Li₃He¹⁰⁺ as a rectangle: a lower bound from the local energy of a combination of Slater functions

An electron moves around these fixed nuclei, with positions (x, y, z) in bohr:
  1: charge 2 at (0.425, 0.303, 0)
  2: charge 3 at (0.425, −0.197, 0)
  3: charge 3 at (−0.275, 0.303, 0)
  4: charge 3 at (−0.275, −0.197, 0)
E is the ground-state energy. In atomic units, without the constant repulsion between the nuclei, H = −∇²/2 + V, where V is the sum over the nuclei of −(charge)/(distance from the nucleus). Write Δ for ∇².
A variational calculation with many Gaussians gives E ≈ −18.80 (computed). The task is to prove a lower bound without a basis set.

Terms that are alike share a coefficient, and are written as sums:
  Σ is over all the nuclei
  Σ_A is over nucleus 1
  Σ_B is over nucleus 2
  Σ_C is over nucleus 3
  Σ_K is over the pair (1, 2), 0.50 apart
  Σ_L is over the pair (3, 4), 0.50 apart
  Σ_M is over the pair (1, 3), 0.70 apart
  Σ_N is over the pair (2, 4), 0.70 apart
  Σ_O is over the pair (1, 4), 0.86 apart
  Σ_P is over the pair (2, 3), 0.86 apart
Inside a sum, a is the electron's distance from the first nucleus and b from the second. So |∇a| = 1 and Δa = 2/a, and c = ∇a·∇b is the cosine of the angle between the directions to the two nuclei. Also r² = x² + y² + z².

For a positive function P, which may have cusps but no kink across a surface, the local energy of φ = P is
  W = Hφ/φ = V − ΔP/(2P).
For any state ψ, integration by parts gives ⟨ψ|H − W|ψ⟩ = ∫|∇ψ − ψ∇φ/φ|²/2 ≥ 0, so E ≥ inf W (Barta's inequality). If P is a linear combination of fixed functions, W ≥ a given bound is one linear constraint on the coefficients for each point, so the best bound comes from linear programs, and needs no integrals. Only a few constraints are active. Adding a multiple of f to P changes W at the rate ((V − W)f − Δf/2)/P. The sum of these rates, weighted by the active constraints' Lagrange multipliers, is the rate at which the best bound starts to change, so it gives the coefficient's sign. The exception is an f that outgrows P far away, as a negative coefficient would then make P negative. Limits are for ε → 0⁺. Where W diverges, the constraint is that its leading coefficient is not negative, and the rates are those of that coefficient. The rates use the printed coefficients. Multipliers and optimized values are only computed. The multipliers add up to 1, apart from those where W diverges, and negligible ones are left out. “Proved” means that P > 0 and W ≥ the bound were verified for all configurations by interval arithmetic on boxes, with 1/r as a coordinate far away, and with each pole bounded through its coefficient. Proved bounds are rounded down, and the gaps and their percentages come from the bounds and E as printed.

Far away, W tends to −k²/2 if P falls off as exp(−kr), so the bound can only approach E if k ≤ √(−2E) ≈ 6.13. Start with equal orbitals on all the nuclei, P = Σ(exp(−5.6a)). At a nucleus, W has a pole with coefficient 5.6/P minus the charge. For one nucleus of each kind:
  nucleus 1: P ≈ 1.089, coefficient 3.142
  nucleus 2: P ≈ 1.089, coefficient 2.142
  nucleus 3: P ≈ 1.089, coefficient 2.142
  nucleus 4: P ≈ 1.089, coefficient 2.142
No pole is negative, and E ≥ −28.4 is proved, which leaves a gap of 9.6 to the computed E. W is lowest at (0.05, 0.03, 0), 0.40 from nucleus 4, which is constraint (1).

Each new term comes from a scan of simple ones, with exponents and constants sized from the variational calculation. Every candidate in turn is added, with all the coefficients roughly optimized, and is set aside if that fails or makes them very large. One of the rest is picked by how close its bound comes to the computed E, with a penalty for a long formula. The other candidates shown are sampled afterwards, favouring those that gain, but leaving out any that beat it or nearly tie. Pairs of the candidates shown are tried too, though some may be skipped. A pair is kept only if it looks clearly better than those tried that include the term picked and have no tiny coefficient. The search also tries dropping a term that it added earlier. These tries are reported only when they are adopted.

Round 1. About 190 candidates are tried for a term βf, including these:
  f = Σ_A(a exp(−10a)), Δf = Σ_A((2/a − 40 + 100a) exp(−10a)).
  f = Σ_O(ab exp(−5a − 5b)), Δf = Σ_O((2a/b + 2b/a − 10a(2 + c) − 10b(2 + c) + 2c + 50ab(1 + c)) exp(−5a − 5b)).
  f = Σ_N(a exp(−5.6b)), Δf = Σ_N((2/a − 11.2a/b + 31.36a − 11.2c) exp(−5.6b)). It outgrows P far away, so β ≥ 0.
  f = Σ_M((a + b) exp(−2.8a − 2.8b)), Δf = Σ_M((2/a − 5.6(a + b)/a + 2/b − 5.6(a + b)/b − 11.2(1 + c) + 15.68(1 + c)(a + b)) exp(−2.8a − 2.8b)). It outgrows P far away, so β ≥ 0.
  f = Σ_C(exp(−5.6a)), Δf = Σ_C((31.36 − 11.2/a) exp(−5.6a)).
  f = Σ_M((a − b)² exp(−2.8a − 2.8b)), Δf = Σ_M((4(a − b)/a − 5.6(a − b)²/a − 4(a − b)/b − 5.6(a − b)²/b + 4(1 − c) + 15.68(1 + c)(a − b)²) exp(−2.8a − 2.8b)).
  f = Σ_P(exp(−2.8a − 2.8b)), Δf = Σ_P((−5.6/a − 5.6/b + 15.68(1 + c)) exp(−2.8a − 2.8b)).
With all the coefficients optimized again:
  f | rate at (1) | best β | bound
  Σ_A(a exp(−10a)) | −0.11 | −5.2 | −27.7
  Σ_O(ab exp(−5a − 5b)) | 0.14 | 140 | −23.3
  Σ_N(a exp(−5.6b)) | −1.2 | no gain (meaning under about 1% of what is left to gain)
  Σ_M((a + b) exp(−2.8a − 2.8b)) | 1.8 | 5.6 | −25.2
  Σ_C(exp(−5.6a)) | 0.013 | no gain
  Σ_M((a − b)² exp(−2.8a − 2.8b)) | −0.56 | −4.9 | −26.4
  Σ_P(exp(−2.8a − 2.8b)) | 3.8 | 4.7 | −24.0
Keep Σ_O(ab exp(−5a − 5b)), so that P = Σ(exp(−5.6a)) + β Σ_O(ab exp(−5a − 5b)).
With β = 140, E ≥ −23.4 is proved, which leaves a gap of 4.6.
At the optimum, the active constraints are:
  (1) (−0.27, 0.06, 0), 0.24 from nucleus 3: multiplier 0.82
  (2) (−0.19, −0.11, 0), 0.12 from nucleus 4: multiplier 0.18

Round 2. About 190 candidates are tried for a term γf, including these:
  f = Σ_B(a³ exp(−5.6a)), Δf = Σ_B((12a − 44.8a² + 31.36a³) exp(−5.6a)). It outgrows P far away, so γ ≥ 0.
  f = Σ_N((a − b)² exp(−2.8a − 2.8b)), Δf = Σ_N((4(a − b)/a − 5.6(a − b)²/a − 4(a − b)/b − 5.6(a − b)²/b + 4(1 − c) + 15.68(1 + c)(a − b)²) exp(−2.8a − 2.8b)).
  f = Σ_M((b − a) exp(−5.6b)), Δf = Σ_M((−2/a + 2/b − 11.2(b − a)/b + 11.2(c − 1) + 31.36(b − a)) exp(−5.6b)).
  f = Σ_L((a − b)² exp(−2.8a − 2.8b)), Δf = Σ_L((4(a − b)/a − 5.6(a − b)²/a − 4(a − b)/b − 5.6(a − b)²/b + 4(1 − c) + 15.68(1 + c)(a − b)²) exp(−2.8a − 2.8b)).
  f = Σ_L(b exp(−5.6a)), Δf = Σ_L((2/b − 11.2b/a + 31.36b − 11.2c) exp(−5.6a)). It outgrows P far away, so γ ≥ 0.
With all the coefficients optimized again:
  f | rates at (1), (2) | weighted sum | best γ | bound
  Σ_B(a³ exp(−5.6a)) | −0.034, −0.10 | −0.046 | no gain
  Σ_N((a − b)² exp(−2.8a − 2.8b)) | 0.032, 0.84 | 0.18 | 0.28 | −23.3
  Σ_M((b − a) exp(−5.6b)) | 0.41, 0.96 | 0.51 | 0.17 | −23.3
  Σ_L((a − b)² exp(−2.8a − 2.8b)) | −1.4, 0.35 | −1.1 | −3.7 | −22.4
  Σ_L(b exp(−5.6a)) | −3.4, −1.6 | −3.1 | no gain
Keep Σ_L((a − b)² exp(−2.8a − 2.8b)), so that P = Σ(exp(−5.6a)) + β Σ_O(ab exp(−5a − 5b)) + γ Σ_L((a − b)² exp(−2.8a − 2.8b)).
With γ = −3 and β = 80, E ≥ −22.5 is proved, which leaves a gap of 3.7.

Round 3. So far k = 5.6. Try other values in P = Σ(exp(−ka)) + β Σ_O(ab exp(−5a − 5b)) + γ Σ_L((a − b)² exp(−0.5ka − 0.5kb)), optimizing the coefficients for each:
  k = 4.4: −22.9
  k = 4.9: −22.4
  k = 5.3: −22.2
  k = 5.6: −22.4
  k = 5.7: −22.7
  k = 6.1: −24.1
Keep k = 5.3, so that P = Σ(exp(−5.3a)) + β Σ_O(ab exp(−5a − 5b)) + γ Σ_L((a − b)² exp(−2.65a − 2.65b)).
With γ = −2 and β = 74, E ≥ −22.2 is proved, which leaves a gap of 3.4.
At the optimum, the active constraints are:
  (1) (−0.142, −0.109, 0), 0.16 from nucleus 4: multiplier 0.68
  (2) (0.11, −0.24, 0), 0.32 from nucleus 2: multiplier 0.32

Round 4. About 190 candidates are tried for a term δf, including these:
  f = Σ_L((a − b) exp(−5.3a)), Δf = Σ_L((2/a − 10.6(a − b)/a − 2/b + 10.6(c − 1) + 28.09(a − b)) exp(−5.3a)).
  f = Σ_K(a exp(−5.3b)), Δf = Σ_K((2/a − 10.6a/b + 28.09a − 10.6c) exp(−5.3b)). It outgrows P far away, so δ ≥ 0.
  f = Σ_L(exp(−1.06a − 4.24b)), Δf = Σ_L((−2.12/a − 8.48/b + 1.1236(17 + 8c)) exp(−1.06a − 4.24b)).
  f = Σ_K(exp(−4.24a − 1.06b)), Δf = Σ_K((−8.48/a − 2.12/b + 1.1236(17 + 8c)) exp(−4.24a − 1.06b)).
With all the coefficients optimized again:
  f | rates at (1), (2) | weighted sum | best δ | bound
  Σ_L((a − b) exp(−5.3a)) | 1.0, 0.025 | 0.69 | 0.67 | −21.8
  Σ_K(a exp(−5.3b)) | −0.64, 0.62 | −0.24 | no gain
  Σ_L(exp(−1.06a − 4.24b)) | 4.3, −0.53 | 2.8 | 0.48 | −21.6
  Σ_K(exp(−4.24a − 1.06b)) | −0.67, −0.51 | −0.62 | −0.16 | −22.1
Keep Σ_L(exp(−1.06a − 4.24b)), so that P = Σ(exp(−5.3a)) + β Σ_O(ab exp(−5a − 5b)) + γ Σ_L((a − b)² exp(−2.65a − 2.65b)) + δ Σ_L(exp(−1.06a − 4.24b)).
With δ = 0.5, γ = −2 and β = 120, E ≥ −21.7 is proved, which leaves a gap of 2.9.

Round 5. About 190 candidates are tried for a term ηf, including these:
  f = Σ_P(exp(−2.65a − 2.65b)), Δf = Σ_P((−5.3/a − 5.3/b + 14.045(1 + c)) exp(−2.65a − 2.65b)).
  f = Σ_L((b − a) exp(−5.3b)), Δf = Σ_L((−2/a + 2/b − 10.6(b − a)/b + 10.6(c − 1) + 28.09(b − a)) exp(−5.3b)).
  f = Σ_N((b − a) exp(−5.3b)), Δf = Σ_N((−2/a + 2/b − 10.6(b − a)/b + 10.6(c − 1) + 28.09(b − a)) exp(−5.3b)).
  f = x exp(−10√(0.1 + r²)), Δf = (100r²x/(0.1 + r²) + 10r²x/((0.1 + r²)√(0.1 + r²)) − 50x/√(0.1 + r²)) exp(−10√(0.1 + r²)).
  f = Σ_P((a + b) exp(−2.65a − 2.65b)), Δf = Σ_P((2/a − 5.3(a + b)/a + 2/b − 5.3(a + b)/b − 10.6(1 + c) + 14.045(1 + c)(a + b)) exp(−2.65a − 2.65b)). It outgrows P far away, so η ≥ 0.
With all the coefficients optimized again:
  f | best η | bound
  Σ_P(exp(−2.65a − 2.65b)) | 6.8 | −20.71
  Σ_L((b − a) exp(−5.3b)) | no gain
  Σ_N((b − a) exp(−5.3b)) | 0.19 | −21.49
  x exp(−10√(0.1 + r²)) | no gain
  Σ_P((a + b) exp(−2.65a − 2.65b)) | 0.16 | −21.55
Keep Σ_P(exp(−2.65a − 2.65b)), so that P = Σ(exp(−5.3a)) + β Σ_O(ab exp(−5a − 5b)) + γ Σ_L((a − b)² exp(−2.65a − 2.65b)) + δ Σ_L(exp(−1.06a − 4.24b)) + η Σ_P(exp(−2.65a − 2.65b)).
With η = 7, δ = 2, γ = −0.9 and β = 100, E ≥ −20.72 is proved, which leaves a gap of 1.9.

So far, P = Σ(exp(−5.3a)) + 100 Σ_O(ab exp(−5a − 5b)) − 0.9 Σ_L((a − b)² exp(−2.65a − 2.65b)) + 2 Σ_L(exp(−1.06a − 4.24b)) + 7 Σ_P(exp(−2.65a − 2.65b))
gives E ≥ −20.72. The gap is 10% of the binding energy, −E.

The search went further. Those steps are left out, as each gained little or was not proved, but they did lead to a better bound. The best one proved is E ≥ −20.32, which leaves a gap of 1.5, and comes from
  P = Σ(exp(−5.3a)) + 110 Σ_O(ab exp(−5a − 5b)) − Σ_L((a − b)² exp(−2.65a − 2.65b)) + 1.9 Σ_L(exp(−1.06a − 4.24b)) + 8.3 Σ_P(exp(−2.65a − 2.65b)) − 0.9z² exp(−5.3√(0.1 + r²))/(0.1 + r²) − 2 Σ_P(exp(−2.65a − 2.65b)/(a + b)).